A band-filling lower bound for the Hubbard model on the rectangular lattice at n = 5/6

Spin-½ electrons move on an infinite two-dimensional lattice. The bond vectors, in the lattice basis, are of two types:
  α (chains): (1,0), with t = 1
  β (between chains): (0,1), with t = 0.3
Each site has four bonds.

  H = −Σ_bonds t T_ij + Σ_sites U d_i,

with T_ij = Σ_σ (c†_iσ c_jσ + h.c.), n_i = n_i↑ + n_i↓ and d_i = n_i↑ n_i↓. Here U = 6. There are n = 5/6 electrons per site, and e is the ground-state energy per site. How well does Pauli's principle for the Hubbard operators bound e?

Bounds are rounded outwards (lower ones down, upper ones up). Gaps and percentages come from the printed numbers.

All sites are equivalent, so a ground state averaged over lattice symmetries and spin rotations has ⟨n_iσ⟩ = 5/12. Split c_σ into ξ_σ = c_σ(1 − n_−σ) and η_σ = c_σ n_−σ. Their mean anticommutators are 7/12 and 5/12, with no cross term. On a site Σ_σ η†η = 2d and ξ†η = 0, so for any μ and λ, H − μN is a quadratic form in (ξ, η). Each level ε of the hopping matrix gives it the block [[ε − μ, ε − λ], [ε − λ, ε − μ + 3]]. Since 0 ≤ A†A ≤ {A, A†} for any sum A of these operators, the matching block of occupations lies between 0 and diag(7/12, 5/12). Its least energy f is the sum of the negative eigenvalues of that diagonal matrix times the form's block. They solve E² − τE + D = 0, with τ the product's trace and D its determinant. With both spins,
  e ≥ (5/6)μ + 2 avg f(ε),
where avg is the mean over the levels.

The band is ε = −2 cos k₁ − 0.6 cos k₂. Let w sum the products of t over the walks of j steps from the origin to each site. By j:
    1: 1 on (−1,0), (1,0); 0.3 on (0,−1), (0,1). Σw² = 2.18.
    2: 2.18 on (0,0); 1 on (−2,0), (2,0); 0.6 on (−1,−1), (−1,1), (1,−1), (1,1); 0.09 on (0,−2), (0,2). Σw² = 8.2086.
    3: 3.54 on (−1,0), (1,0); 1.881 on (0,−1), (0,1); 1 on (−3,0), (3,0); 0.9 on (−2,−1), (−2,1), (2,−1), (2,1); 0.27 on (−1,−2), (−1,2), (1,−2), (1,2); 0.027 on (0,−3), (0,3). Σw² = 37.67258.
    4: 8.2086 on (0,0); 5.08 on (−2,0), (2,0); 3.924 on 4 sites; 1.2 on 4 sites; 1.1124 on (0,−2), (0,2); 1 on (−4,0), (4,0); 0.54 on 4 sites; 0.108 on 4 sites; 0.0081 on (0,−4), (0,4). Σw² ≈ 192.03.
    5: 15.643 on (−1,0), (1,0); 10.6443 on (0,−1), (0,1); 6.81 on 4 sites; 6.8 on (−3,0), (3,0); 2.862 on 4 sites; 1.5 on 4 sites; 1 on (−5,0), (5,0); 0.9 on 4 sites; 0.55215 on (0,−3), (0,3); 0.27 on 4 sites; 0.0405 on 4 sites; 0.00243 on (0,−5), (0,5). Σw² ≈ 1041.9.
The moment M_j = avg ε^j is (−1)^j w at the start, and M_2j = Σw². So M_2 = 2.18, M_4 = 8.2086, M_6 = 37.67258 and M_8 ≈ 192.03, and odd ones vanish. Numbers marked ≈ are rounded from exact fractions, which the later steps use.

A site's |t| add up to 2.6, so x = ε/2.6 lies in [−1, 1], and any polynomial p(x) ≤ f there gives a bound. It suffices that p ≤ 0, p ≤ τ and p² − τp + D ≥ 0, which exact root isolation confirms. The mean of x^j is M_j/2.6^j, shown rounded where it is long.
  μ = 0.4, λ = −0.6: τ = ε + 0.85, D = (35/144)ε − 49/144, p = −0.842x² + 1.064x − 0.337, and 1/3 + 2(−0.337 − 0.842 × 109/338) gives e ≥ −0.8838.
  μ = 0.4, λ = −0.6: τ = ε + 0.85, D = (35/144)ε − 49/144, p = 0.189x⁴ + 0.072x³ − 0.98x² + 1.031x − 0.313, and 1/3 + 2(−0.313 − 0.98 × 109/338 + 0.189 × 0.17963) gives e ≥ −0.8569.
  μ = 0.3, λ = −0.6: τ = ε + 0.95, D = (7/24)ε − 0.284375, p = −0.12x⁶ − 0.02x⁵ + 0.471x⁴ + 0.113x³ − 1.181x² + 0.976x − 0.24, and 0.25 + 2(−0.24 − 1.181 × 109/338 + 0.471 × 0.17963 − 0.12 × 0.12195) gives e ≥ −0.8518.
For the last, with each entry rounded from its exact value:
ε | τ | D | roots | f | p
−2.6 | −1.650 | −1.043 | −2.138, 0.488 | −2.138 | −2.139
−1.95 | −1.000 | −0.853 | −1.550, 0.550 | −1.550 | −1.552
−1.3 | −0.350 | −0.664 | −1.008, 0.658 | −1.008 | −1.009
−0.65 | 0.300 | −0.474 | −0.555, 0.855 | −0.555 | −0.558
0 | 0.950 | −0.284 | −0.239, 1.189 | −0.239 | −0.240
0.65 | 1.600 | −0.095 | −0.057, 1.657 | −0.057 | −0.066
1.3 | 2.250 | 0.095 | 0.043, 2.207 | 0 | −0.006
1.95 | 2.900 | 0.284 | 0.102, 2.798 | 0 | −0.002
2.6 | 3.550 | 0.474 | 0.139, 3.411 | 0 | −0.001

Upper bounds come from trial states. Uncorrelated sites, filled at random so as to minimize just the on-site terms, have energy 0. A Hartree–Fock state in a tripled cell (local spins up to 0.36, hardly any net spin) gives e ≤ −0.4726. Separate strips holding 3/4 of the bonds, in matrix-product states of bond dimension 120, give e ≤ −0.6532. A gap is the distance from a lower bound to −0.6532, relative to the energy 0.6532 gained over the uncorrelated sites.

Higher degrees use longer walks:
highest degree allowed | μ | λ | lower bound | gap | seconds
2 | 0.4 | −0.6 | −0.8838 | 35% | 0.1
4 | 0.4 | −0.6 | −0.8569 | 31% | 0.1
6 | 0.3 | −0.6 | −0.8518 | 30% | 0.1
8 | 0.4 | −0.62 | −0.8471 | 30% | 0.1
12 | 0.36 | −0.62 | −0.8437 | 29% | 0.2
16 | 0.37 | −0.61 | −0.8429 | 29% | 0.3
24 | 0.37 | −0.61 | −0.8423 | 29% | 0.5

Bounding the two parts of H separately gives −1.2652 for the free band (at degree 24) and 0 for the on-site term, a gap of 94%. The table's last row closes 69% of that. With λ = μ, so that no multiple of ξ†η = 0 is added to H − μ Σ c†c, degree 24 gives −1.0315 in place of −0.8423.

Anderson's bound instead spreads one cell of H − μN over equivalent terms of an operator h on the sites 01 02 10 11 12 21, numbered from 1, and takes its lowest level over all particle numbers. Sites are named by position, so 10 is the site at (1,0). The best weights, at μ = 1.15, round to
  h = −0.49 T_14 − 0.02 T_25 − 0.49 T_46 − 0.03 T_12 − 0.12 T_34 − 0.15 T_45 + 1.22 d_1 + 0.09 d_2 + 3.41 d_4 + 0.1 d_5 + 1.18 d_6 − 0.25 n_1 − 0.01 n_2 − 0.66 n_4 − 0.02 n_5 − 0.21 n_6.
With 0, 1, 2, … electrons the lowest levels are about 0.00, −1.19, −1.76, −1.801, −1.818, −1.818, −1.818, −1.796, −1.71, −1.60, −0.77, 0.70, 3.70. The proved minimum gives e ≥ −1.8180 + 1.15 × 5/6 ≥ −0.8597. A separate certificate, not shown, has less rounded coefficients, and its own minimum over all particle numbers gives −0.8588.
Below, n varies, and new upper bounds are from mean-field states.
n | separate parts | degree 24 | cluster | upper bound
1/4 | −0.5541 | −0.5434 | −0.6155 | −0.4797
1/2 | −0.9480 | −0.8763 | −0.9714 | −0.6664
3/4 | −1.2130 | −0.9165 | −0.9466 | −0.5524
5/6 | −1.2652 | −0.8423 | −0.8588 | −0.6532
1 | −1.3073 | −0.5607 | −0.5763 | −0.3483
The cluster never beats the degree-24 bound here.

Result: −0.8423 ≤ e ≤ −0.6532, a gap of 29%. The lower bound comes from band filling at degree 24, by a separate certificate that is not shown. The best mean-field energy found, −0.4726, is too high by 0.1806 to 0.3697.